Bottom of the lowest band, from local energies, in a hexagonal lattice with space group P3m1

A particle in the infinite continuum has H = −∇² + V, where

V = −0.2 C₁ + 0.05 C₂
C₁ = cos z
C₂ = sin(x + z) − sin(y − z) − sin(x − y − z)

The coordinates are the phases bᵢ·r of the cell's reciprocal basis, so ∇² = ∂x² + ∂x∂y + ∂y² + 0.5∂z², with energies in units of ħ²b₁²/2m. Reciprocal vectors G = (h, j, l) have integer entries, and |G|² = h² + hj + j² + 0.5l². Bound the least energy E₀, which is measured from V's mean.

Bounds are rounded outwards (lower ones down, upper ones up). Percentages come from the printed numbers.

Term by term V ≥ −(0.2×1 + 0.05×3) = −0.35, and subdividing the cell proves V ≥ v = −0.339. To improve on E₀ ≥ −0.339, write H = (∇ + ∇S)†·(∇ + ∇S) + ε, with S real and periodic. Here ε = V + ∇²S − |∇S|² is the local energy of exp(−S). The first term is nonnegative and annihilates exp(−S), so min ε ≤ E₀ ≤ max ε (Barta).

Build S from C₁ and C₂. Each symmetrized wave C below has −∇²C = tC, so its coefficient in ∇Cᵢ·∇Cⱼ is that in CᵢCⱼ times (tᵢ + tⱼ − t)/2.

wave | t | size at most
C₁ | 0.5 | 1
C₂ | 1.5 | 3
C₃ = sin x − sin y − sin(x − y) | 1 | 3
C₄ = cos 2z | 2 | 1
C₅ = cos(2x − y) + cos(x − 2y) + cos(x + y) | 3 | 3
C₆ = sin(x + 2z) − sin(y − 2z) − sin(x − y − 2z) | 3 | 3
C₇ = cos(x − 2z) + cos(y + 2z) + cos(x − y + 2z) | 3 | 3
C₈ = cos(2x + 2z) + cos(2y − 2z) + cos(2x − 2y − 2z) | 6 | 3

C₁² = 1/2 + (1/2) C₄, so |∇C₁|² = 1/4 − (1/4) C₄
C₁C₂ = (1/2) C₃ + (1/2) C₆, so ∇C₁·∇C₂ = (1/4) C₃ − (1/4) C₆
C₂² = 3/2 + C₅ − C₇ − (1/2) C₈, so |∇C₂|² = 9/4 + (3/4) C₈

For S = s₁C₁ + s₂C₂, ε has mean −0.25 s₁² − 2.25 s₂², and its terms include C₁ times −0.2 − 0.5 s₁ and C₂ times 0.05 − 1.5 s₂.

The coefficients −0.4 and 1/30 would make ∇²S cancel V. Tuned for a term-by-term estimate, S = −0.4 C₁ + 0.033 C₂ gives
ε = −0.04245025 + 0.0005 C₂ + 0.0066 C₃ + 0.04 C₄ − 0.0066 C₆ − 0.00081675 C₈.
The waves add up to at most 0.08356 in size, so E₀ ≥ −0.1261.

Tuned for the true minimum, S = −0.3 C₁ + 0.03 C₂ gives
ε = −0.024525 − 0.05 C₁ + 0.005 C₂ + 0.0045 C₃ + 0.0225 C₄ − 0.0045 C₆ − 0.000675 C₈.
Subdivision proves −0.0864 ≤ ε ≤ 0.064 everywhere.

Since min ε is concave in S, it can be maximized numerically, and then proved by subdivision. The listed waves join S in order of their terms' sizes in the last ε above. The shortfall is measured from the upper end of −0.040121 ≤ E₀ ≤ −0.040120, which Ritz's method and a Schur complement give in 747 fully symmetric functions (the ground state is positive, so it has that symmetry).

waves in S | rounded coefficients of C₁, C₂ | E₀ ≥ | relative shortfall | time
C₁ and C₂ | −0.30, 0.030 | −0.0864 | 115% | 56 ms
+ C₃, C₄ | −0.35, 0.030 | −0.0567 | 41% | 81 ms
+ C₅, C₆, C₇, C₈ | −0.37, 0.032 | −0.0455 | 13% | 1.0 s
+ 8 more from the previous row's ε | −0.38, 0.033 | −0.0416 | 3.7% | 1.1 s
+ 16 more from the previous row's ε | −0.39, 0.033 | −0.04040 | 0.70% | 1.0 s

Second-order perturbation theory gives −0.2²×(1/2)/0.5 − 0.05²×(3/2)/1.5 ≈ −0.04250, which is provably too low, by about 5.9% of |E₀|.

Scale V by λ, and compare the first row's bound and relative shortfall with those of the Schur complement on the 9 functions of least t, which lowers λV among the rest to a floor proved afresh for each λ. Barta's bounds use the unrounded coefficients.

λ | E₀ at most | floor of λV | rounded coefficients in S | Barta | Schur
0.25 | −0.002645749 | −0.0846 | −0.095, 0.0082 | −0.00719 (172%) | −0.002645828 (0.0030%)
1 | −0.040120 | −0.339 | −0.30, 0.030 | −0.0864 (115%) | −0.040195 (0.19%)
4 | −0.434 | −1.36 | −0.69, 0.093 | −0.661 (52%) | −0.467 (7.6%)
16 | −3.03 | −5.42 | −1.4, 0.25 | −3.73 (23%) | −4.52 (49%)

Barta's bound is the higher only at λ = 16.